Onsager's bound for Rn⁴⁰⁺

In atomic units and in the continuum, 46 electrons around a fixed charge 86 have H = Σ (pᵢ²/2 − 86/rᵢ) + Σ 1/rᵢⱼ, with 1035 pairs. Bound the lowest energy E.

Final and intermediate bounds are rounded outwards (lower ones down, upper ones up), with their coefficients rounded in the safe direction. Gaps and percentages come from the printed numbers.

1. Bare shells. The repulsion is positive and can be dropped. The levels −3698/n², with 2n² places each, fill as 2, 8, 18, 18, so E ≥ −3698·(2 + 8/4 + 18/9 + 18/16) = −105393/4 ≥ −26350.

2. Screened shells. Let v = δ/(e^(δr) − 1). Lowering the centrifugal 1/r² to v² + δv makes −86v solvable (Eckart), with levels −(86/n − nδ/2)²/2 for all ℓ < n. Once n²δ ≥ 172 a level counts as 0, which is higher. Their filled sum is at least
S = −(86 − δ/2)² − 4(43 − δ)² − 9(86/3 − 3δ/2)² − 9(43/2 − 2δ)² = −105393/4 + 1978δ − 121δ²/2.
A cloud with potential Q(1/r − v) turns p²/2 − 86/r into Q/86 of the screened operator plus 1 − Q/86 of the bare one, and each is filled separately.

3. One kernel for everything. The kernel w = 1/r − v has a positive Fourier transform (Mathieu's inequality), and w(0) = δ/2. So the w-energy of 46 unit charges and a central −Q, self-energies included, isn't negative: Σ 1/rᵢⱼ ≥ QΣ w(rᵢ) − (46 + Q²)δ/4. Here and below, the rows show the best Q from a scan of integers, and a few others.
Q = 23: E ≥ (23/86)S − (63/86)·26350 − (46/4 + 529/4)δ ≥ −26350 + 385.2δ − 16.19δ², at least −24060 for δ = 12.
Q = 30: E ≥ (15/43)S − (28/43)·26350 − (46/4 + 900/4)δ ≥ −26350 + 453.5δ − 21.11δ², at least −23920 for δ = 11.
Q = 46: E ≥ (23/43)S − (20/43)·26350 − (46/4 + 2116/4)δ ≥ −26350 + 517.5δ − 32.37δ², at least −24290 for δ = 8.

4. Onsager's inequality. The kernel (1 − e^(−μr))/r < 1/r is positive definite, and completing its square about a potential u(r)/r with u(0) = 0 gives Σ 1/rᵢⱼ ≥ Σ u(rᵢ)/rᵢ − ½∫(u′² + u″²/μ²)dr − 23μ. For u = Q(1 − rv) the integral term is Q²(δ + δ³/(5μ²))(15 − π²)/36, and (15 − π²)/36 < 1/7. The best μ/δ is near (2Q²/805)^(1/3).
Q = 23, μ = 1.1δ: E ≥ (23/86)S − (63/86)·26350 − (529/7 + 529/(35·1.1²) + 46·1.1/2)δ ≥ −26350 + 415.6δ − 16.19δ², at least −23690 for δ = 13.
Q = 34, μ = 1.4δ: E ≥ (17/43)S − (26/43)·26350 − (1156/7 + 1156/(35·1.4²) + 46·1.4/2)δ ≥ −26350 + 567.8δ − 23.92δ², at least −22990 for δ = 12.
Q = 46, μ = 1.7δ: E ≥ (23/43)S − (20/43)·26350 − (2116/7 + 2116/(35·1.7²) + 46·1.7/2)δ ≥ −26350 + 695.6δ − 32.37δ², at least −22620 for δ = 11.
Q = 53, μ = 1.9δ: E ≥ (53/86)S − (33/86)·26350 − (2809/7 + 2809/(35·1.9²) + 46·1.9/2)δ ≥ −26350 + 751.7δ − 37.29δ², at least −22570 for δ = 10.

5. A trial state. For this bound, take the filling 1s² 2p⁶ 2s² 3d¹⁰ 3s² 3p⁶ 4f¹⁴ 4s² 4p², which needn't be the atom's own. Average over determinants and drop exchange. By Newton's theorem each pair repels by at most ⟨1/r⟩ of its later member, so each subshell sees a point charge Z* and can be hydrogenic. Within a nodeless one there is a further factor 1 − C(4n, 2n)/16ⁿ, at most 5/8 for 1s, 0.73 for 2p, 0.78 for 3d and 0.81 for 4f. Some combination of hydrogenic 2p, 3p and 4p is orthogonal to the 2p and 3p already chosen, and serves as 4p with energy at most −Z*²/32; likewise for 2s, 3s, 3p and 4s.
1s²: Z* = 86 − 5/16 = 85.6875, energy −2·85.6875²/2 ≤ −7342
2p⁶: Z* = 86 − 2 − 2.5·0.73 = 82.175, energy −6·82.175²/8 ≤ −5064
2s²: Z* = 86 − 8 − 0.5 = 77.5, energy −2·77.5²/8 ≤ −1501
3d¹⁰: Z* = 86 − 10 − 4.5·0.78 = 72.49, energy −10·72.49²/18 ≤ −2919
3s²: Z* = 86 − 20 − 0.5 = 65.5, energy −2·65.5²/18 ≤ −476
3p⁶: Z* = 86 − 22 − 2.5 = 61.5, energy −6·61.5²/18 ≤ −1260
4f¹⁴: Z* = 86 − 28 − 6.5·0.81 = 52.735, energy −14·52.735²/32 ≤ −1216
4s²: Z* = 86 − 42 − 0.5 = 43.5, energy −2·43.5²/32 ≤ −118
4p²: Z* = 86 − 44 − 0.5 = 41.5, energy −2·41.5²/32 ≤ −107
The sum is −20003, and rounding up, E ≤ −20000.

Result: −22570 ≤ E ≤ −20000. Relative to the trial state's total binding, 20000, the gaps are 31.75% (no repulsion), 19.6% (Onsager, one kernel) and 12.85% (Onsager). Screening with Q = 53 closes 59.5% of the first gap.

Uncertified slack: at Q = 53 and δ = 10 the true one-particle levels are 1s² −3441, 2s² −690, 2p⁶ −685, 3s² −214, 3p⁶ −209, 3d¹⁰ −200, 4s² −80, 4p⁶ −77, 4d¹⁰ −70. They sum to about −17376, against (53/86)S − (33/86)·26350 ≈ −17887, so step 2 loses 511. A numerical mean field with exchange gives −20917, which is 917 below the trial bound. That leaves 1142 of the gap 2570 to Onsager's step and that estimate's own error.

Second case. Onsager's bound for Fm⁵⁴⁺. 46 electrons around a fixed charge 100 have H = Σ (pᵢ²/2 − 100/rᵢ) + Σ 1/rᵢⱼ, with 1035 pairs.

1. Bare shells. The levels −5000/n², with 2n² places each, fill as 2, 8, 18, 18, so E ≥ −5000·(2 + 8/4 + 18/9 + 18/16) ≥ −35630.

2. Screened shells. Their filled sum is at least
S = −(100 − δ/2)² − 4(50 − δ)² − 9(100/3 − 3δ/2)² − 9(25 − 2δ)² = −35625 + 2300δ − 121δ²/2.

3. Onsager's inequality. The kernel (1 − e^(−μr))/r < 1/r is positive definite, and completing its square about a potential u(r)/r with u(0) = 0 gives Σ 1/rᵢⱼ ≥ Σ u(rᵢ)/rᵢ − ½∫(u′² + u″²/μ²)dr − 23μ. The best μ/δ is near (2Q²/805)^(1/3).
Q = 23, μ = 1.1δ: E ≥ (23/100)S − (77/100)·35630 − (529/7 + 529/(35·1.1²) + 46·1.1/2)δ ≥ −35630 + 415.6δ − 13.92δ², at least −32530 for δ = 15.
Q = 34, μ = 1.4δ: E ≥ (17/50)S − (33/50)·35630 − (1156/7 + 1156/(35·1.4²) + 46·1.4/2)δ ≥ −35630 + 567.8δ − 20.57δ², at least −31720 for δ = 14.
Q = 46, μ = 1.7δ: E ≥ (23/50)S − (27/50)·35630 − (2116/7 + 2116/(35·1.7²) + 46·1.7/2)δ ≥ −35630 + 695.6δ − 27.83δ², at least −31300 for δ = 12.
Q = 52, μ = 1.9δ: E ≥ (13/25)S − (12/25)·35630 − (2704/7 + 2704/(35·1.9²) + 46·1.9/2)δ ≥ −35630 + 744.6δ − 31.46δ², at least −31230 for δ = 12.

4. A trial state.
1s²: Z* = 100 − 5/16 = 99.6875, energy −2·99.6875²/2 ≤ −9937
2p⁶: Z* = 100 − 2 − 2.5·0.73 = 96.175, energy −6·96.175²/8 ≤ −6937
2s²: Z* = 100 − 8 − 0.5 = 91.5, energy −2·91.5²/8 ≤ −2093
3d¹⁰: Z* = 100 − 10 − 4.5·0.78 = 86.49, energy −10·86.49²/18 ≤ −4155
3s²: Z* = 100 − 20 − 0.5 = 79.5, energy −2·79.5²/18 ≤ −702
3p⁶: Z* = 100 − 22 − 2.5 = 75.5, energy −6·75.5²/18 ≤ −1900
4f¹⁴: Z* = 100 − 28 − 6.5·0.81 = 66.735, energy −14·66.735²/32 ≤ −1948
4s²: Z* = 100 − 42 − 0.5 = 57.5, energy −2·57.5²/32 ≤ −206
4p²: Z* = 100 − 44 − 0.5 = 55.5, energy −2·55.5²/32 ≤ −192
The sum gives E ≤ −28070.

Result: −31230 ≤ E ≤ −28070. Relative to the trial state's total binding, 28070, the gaps are 26.9% (no repulsion) and 11.3% (Onsager). Screening with Q = 52 closes 58.2% of the first gap.

Uncertified slack: at Q = 52 and δ = 12 the true one-particle levels are 1s² −4697, 2s² −975, 2p⁶ −969, 3s² −325, 3p⁶ −320, 3d¹⁰ −309, 4s² −136, 4p⁶ −132, 4d¹⁰ −124. They sum to about −25122, against (13/25)S − (12/25)·35630 ≈ −25806, so step 2 loses 684. A numerical mean field with exchange gives −29208, which is 1138 below the trial bound. That leaves 1338 of the gap 3160 to Onsager's step and that estimate's own error.